Ground-state energy of soft matter on a line with the flat-topped repulsion exp(−(r/0.6)³)

Identical classical particles lie on a line at mean density 1, with the pair energy v(r) = exp(−(r/0.6)³). They may coincide. Bound e₀, the infimum of the energy per particle e over all periodic configurations, with any cell and any number of particles in it.

Bounds are rounded outwards (lower ones down, upper ones up) after allowing for numerical error, which can move even a round value. Unless stated otherwise, gaps come from the printed bounds.

Poisson summation gives, for any smooth and rapidly falling radial h,
e = [ĥ(0) − h(0)]/2 + ½ Σ n (v − h)(r) + ½ Σ m ĥ(k),
where n is the mean number of partners at distance r, m ≥ 0 is the Bragg intensity at |k| > 0 (1 for each reciprocal vector of a lattice), and transforms use exp(−2πik·x). The first term is Cohn and Kumar's bound if h ≤ v and ĥ ≥ 0. Numerically v̂(0) = 1.072, and v̂ dips to −0.061 at k = 1.21, so h = v isn't allowed. The evenly spaced crystal has its first Bragg shell at 1.000, and putting that at the dip would take (1.000/1.21) = 0.83 particles per site.

The best trial crystal from a wider scan, and four of its rivals, with each pair on a site costing v(0) = 1. Both v and e use the unrounded r, and e covers all shells, with the tail bounded.
crystal | per site | first three r (n) on other sites | v(r) | e, at most
evenly spaced | 1 | 1 (2), 2 (2), 3 (2) | 0.00976, <10⁻¹², <10⁻¹² | 0.009758372646
evenly spaced | 2 | 2 (4), 4 (4), 6 (4) | <10⁻¹², <10⁻¹², <10⁻¹² | 0.501
evenly spaced | 3 | 3 (6), 6 (6), 9 (6) | <10⁻¹², <10⁻¹², <10⁻¹² | 1.001
evenly spaced | 4 | 4 (8), 8 (8), 12 (8) | <10⁻¹², <10⁻¹², <10⁻¹² | 1.51
evenly spaced | 5 | 5 (10), 10 (10), 15 (10) | <10⁻¹², <10⁻¹², <10⁻¹² | 2.01

A certificate of degree 3. With x = πr² and y = πk², the transform takes x, x², x³ times e⁻ˣ to 0.5 − y, 0.75 − 3y + y², 1.875 − 11.25y + 7.5y² − y³ times e⁻ʸ. So
h = (0.248 + 0.0401x + 0.0522x² − 0.0214x³) e⁻ˣ has
ĥ = (0.267075 + 0.04405y − 0.1083y² + 0.0214y³) e⁻ʸ.
Interval arithmetic proves h ≤ v and ĥ ≥ 0. It's nearly tight at r = 1 (v = 0.009758, h = 0.009751) and k = 1 (ĥ = 5.1×10⁻⁶). With ĥ(0) = 0.267075 it gives e₀ ≥ 0.00953.

Higher degrees, verified in the same way, with the best of five widths. Gaps are relative to the upper bound. The shells (uncertified) are the first with a weight over 0.001 in the relaxed optimum, the cheapest n, m ≥ 0 that obey Poisson's formula to that degree. No configuration need have them.
degree | x/πr² | r (n) | k (m) | lower bound | gap | seconds (for that width)
3 | 1 | 1.002 (2.02) | 1.002 (2.02) | 0.009546 | 2.2% | 0.05
7 | 1 | 1 (2), 2 (2) | 1 (2), 2 (2) | 0.0097583449 | 0.00028% | 0.08
15 | 0.5 | 1 (2), 2 (2), 3 (2) | 1 (2), 2 (2) | 0.009758372597 | 5.0×10⁻⁷% | 0.1
So 0.009758372597 ≤ e₀ ≤ 0.009758372646.

The gap, from unrounded values, shell by shell in the best trial state:
shell | n or m | share of gap
r = 1 | 2 | 5.8%
r = 2 | 2 | 18.3%
r = 3 | 2 | 17.0%
k = 1 | 2 | 25.8%
k = 2 | 2 | 19.2%
k = 3 | 2 | 0.1%
Farther shells supply 13.8%.

The last h also proves e₀ ≥ 0.1355310347075ρ − 0.1257726621105 at every density ρ.